Ground-state phase diagram of the hard-core lattice gas on the triangular lattice

The infinite triangular lattice consists of the integer points (x, y), with metric R² = x² + xy + y². Each site has an occupation n = 0 or 1, and H = Σ V nᵢnⱼ − Σ μ nᵢ, counting each pair once, with couplings labelled by symmetry class. No two particles may form a pair of class 1, 2, 3 or 4.

class | R² | example | pairs per site
1 | 1 | (0,0) to (1,0) | 3
2 | 3 | (0,0) to (1,1) | 3
3 | 4 | (0,0) to (2,0) | 3
4 | 7 | (0,0) to (2,1) | 6
5 | 9 | (0,0) to (3,0) | 3
6 | 12 | (0,0) to (2,2) | 3
7 | 13 | (0,0) to (3,1) | 6

Bound the ground-state energy per site, E₀, for all real V₅, V₆, V₇ and μ.

With spatial averages θ = ⟨n⟩ and P = ⟨nᵢnⱼ⟩, the energy per site is E = −μθ + 3V₅P₅ + 3V₆P₆ + 6V₇P₇. An inequality that holds in every state of a small cluster can be averaged over all the cluster's symmetry images. That makes it a linear constraint on these moments in any configuration, periodic or not. Below, a, b, c, … are the values on a cluster's sites, in order, and brackets give the classes of their pairs.

On the 6-site cluster a (1,0), b (2,0), c (3,0), d (0,1), e (3,1), f (0,4) [ab, ac, ad, ae, bc, bd, be, cd, ce excluded; df, ef in class 5; bf in 6; af, cf in 7], ⟨f(1−a)(1−b)(1−c)(1−e) + f(1−a)(1−b)(1−c)(1−d)⟩ = 2θ − 2P₅ − 2P₆ − 4P₇, so L₁ = θ − P₅ − P₆ − 2P₇ ≥ 0.
On the 14-site cluster a (0,−1), b (1,−1), c (2,−1), d (−1,0), e (0,0), f (1,0), g (2,0), k (−1,1), l (0,1), m (1,1), o (2,1), p (−1,2), r (0,2), s (1,2) [82 pairs excluded; ar, bs, cp, dg, ko in 5; ao, ds in 6; as, do in 7], the integer N = a+b+c+d+e+f+g+k+l+m+o+p+r+s has ⟨N⟩ = 14θ and ⟨N²⟩ = 14θ + 10P₅ + 4P₆ + 4P₇, so (N−1)(N−2) ≥ 0 gives L₂ = 1 − 14θ + 5P₅ + 2P₆ + 2P₇ ≥ 0.
On a (1,−1), b (2,−1), c (3,−1), d (−1,0), e (0,0), f (1,0), g (2,0), k (−1,1), l (0,1), m (1,1), o (2,1), p (−1,2), r (0,2), s (1,2), t (0,3) [90 pairs excluded; as, bp, cr, dg, et, ko in 5; bt, ck, ds in 6; at, cd, cp, ct, do, dt in 7], N = a+b+c+d+e+f+g+k+l+m+o+p+r+s+t has ⟨N⟩ = 15θ and ⟨N²⟩ = 15θ + 12P₅ + 6P₆ + 12P₇, so (N−1)(N−2) ≥ 0 gives L₃ = 1 − 15θ + 6P₅ + 3P₆ + 6P₇ ≥ 0.
On a (1,−1), b (2,−1), c (3,−1), d (0,0), e (1,0), f (2,0), g (3,0), k (−1,1), l (0,1), m (1,1), o (2,1), p (−1,2), r (0,2), s (1,2), t (2,2), u (0,3) [101 pairs excluded; as, bp, bt, cr, dg, du, gu, ko, pt in 5; bu, ck, dt, gp in 6; at, au, cp, cu, gk, kt in 7], N = a+b+c+d+e+f+g+k+l+m+o+p+r+s+t+u has ⟨N⟩ = 16θ and ⟨N²⟩ = 16θ + 18P₅ + 8P₆ + 12P₇, so (N−1)(N−2) ≥ 0 gives L₄ = 1 − 16θ + 9P₅ + 4P₆ + 6P₇ ≥ 0.
On a (0,−1), b (1,−1), c (2,−1), d (3,−1), e (−1,0), f (0,0), g (1,0), k (2,0), l (3,0), m (−1,1), o (0,1), p (1,1), r (2,1), s (−1,2), t (0,2), u (1,2), v (2,2), w (−1,3), β (0,3), add these lines, whose means follow the arrows:
  −(l + β) − 2(b + c + d + f + g + k + m + o + p + r + s + t + u + v + w) → −32θ
  2(bu + cs + cv + dt + kw + mr + sv) + fl + fβ → 16P₅
  2(bw + dm + fv) + cβ + ls → 8P₆
  2(bv + cw + ds + dβ + lw + mv) + al + bβ + eβ + lm → 16P₇
  2dw − (aβ + el) → 0, in a further class 8, with R² = 16
Over 72 allowed states the least sum is −2, so L₅ = 1 − 16θ + 8P₅ + 4P₆ + 8P₇ ≥ 0.
On a (2,−2), b (3,−2), c (0,−1), d (1,−1), e (2,−1), f (3,−1), g (−1,0), k (0,0), l (1,0), m (2,0), o (3,0), p (−1,1), r (0,1), s (1,1), t (2,1), u (−1,2), v (0,2), w (1,2), β (2,2), γ (0,3), add:
  −(b + d + e + f + g + k + l + m + o + p + r + s + t + u + v + w) → −16θ
  br + dw + eu + fv + gm + ko + pt → 7P₅
  bg + bw + fp + gw + ou → 5P₆
  au + bp + bv + co + fg + fu + fγ + gt + op + pβ → 10P₇
  bu + go − (aβ + cγ) → 0, in class 8
Over 84 allowed states the least sum is −1, so L₆ = 1 − 16θ + 7P₅ + 5P₆ + 10P₇ ≥ 0.

These, with the obvious P₅ ≥ 0, P₆ ≥ 0 and P₇ ≥ 0, enclose a polytope with 7 vertices. As E is linear, its least value at a vertex bounds E₀ from below.

vertex | k with Lₖ = 0 | θ | P₅ | P₆ | P₇ | E
I | 1 | 0 | 0 | 0 | 0 | 0
II | 1, 2, 3, 6 | 1/9 | 1/9 | 0 | 0 | (3V₅ − μ)/9
III | 3, 5, 6 | 1/12 | 1/36 | 1/36 | 0 | (V₅ + V₆ − μ)/12
IV | 2, 3, 4, 5, 6 | 1/12 | 1/36 | 0 | 1/72 | (V₅ + V₇ − μ)/12
V | 1, 2, 3, 4, 5 | 1/12 | 0 | 1/12 | 0 | (3V₆ − μ)/12
VI | 1, 2, 4 | 1/13 | 0 | 0 | 1/26 | (3V₇ − μ)/13
VII | 4, 5, 6 | 1/16 | 0 | 0 | 0 | −μ/16

Periodic structures realize these:
I: the empty lattice.
II: particles only at (0,0), with periods (3,0), (0,3) (9-site 3×3 cell).
III: particles only where 4x − y ≡ 0 mod 12 (12-site cell).
IV: particles only where 3x − y ≡ 0 mod 12 (12-site cell).
V: particles only at (0,0), with periods (2,2), (−2,4) (12-site 2√3×2√3 cell).
VI: particles only where 3x − y ≡ 0 mod 13 (13-site √13×√13 cell).
VII: particles only at (0,0), with periods (4,0), (0,4) (16-site 4×4 cell).

As all 7 are realized, the bound is always exact. A realized vertex is a ground state wherever no adjacent vertex (in brackets) is lower, for example:
V: μ ≥ 3V₆ (I), 12V₅ ≥ 9V₆ + μ (II), V₅ ≥ 2V₆ (III), V₅ + V₇ ≥ 3V₆ (IV), 36V₇ + μ ≥ 39V₆ (VI), μ ≥ 12V₆ (VII).
VI: μ ≥ 3V₇ (I), 39V₅ ≥ 27V₇ + 4μ (II), 13V₅ ≥ 23V₇ + μ (IV), 39V₆ ≥ 36V₇ + μ (V), μ ≥ 16V₇ (VII).
VII: μ ≥ 0 (I), 48V₅ ≥ 7μ (II), 4V₅ + 4V₆ ≥ μ (III), 4V₅ + 4V₇ ≥ μ (IV), 12V₆ ≥ μ (V), 16V₇ ≥ μ (VI).

The last table starts from the box in which each moment has its own range, and admits the Lₖ by cluster size. It counts the region's vertices and those that a structure realizes. The searches whose results were kept took 0.3 s, with candidate clusters and inequalities already listed.

inequalities | vertices | realized | relative volume
none | 16 | 1 | 1010000
up to 6 sites | 5 | 1 | 21100
up to 14 sites | 5 | 4 | 1.07
up to 15 sites | 6 | 4 | 1.04
up to 16 sites | 7 | 6 | 1.01
up to 19 sites | 7 | 6 | 1.005
up to 20 sites | 7 | 7 | 1.000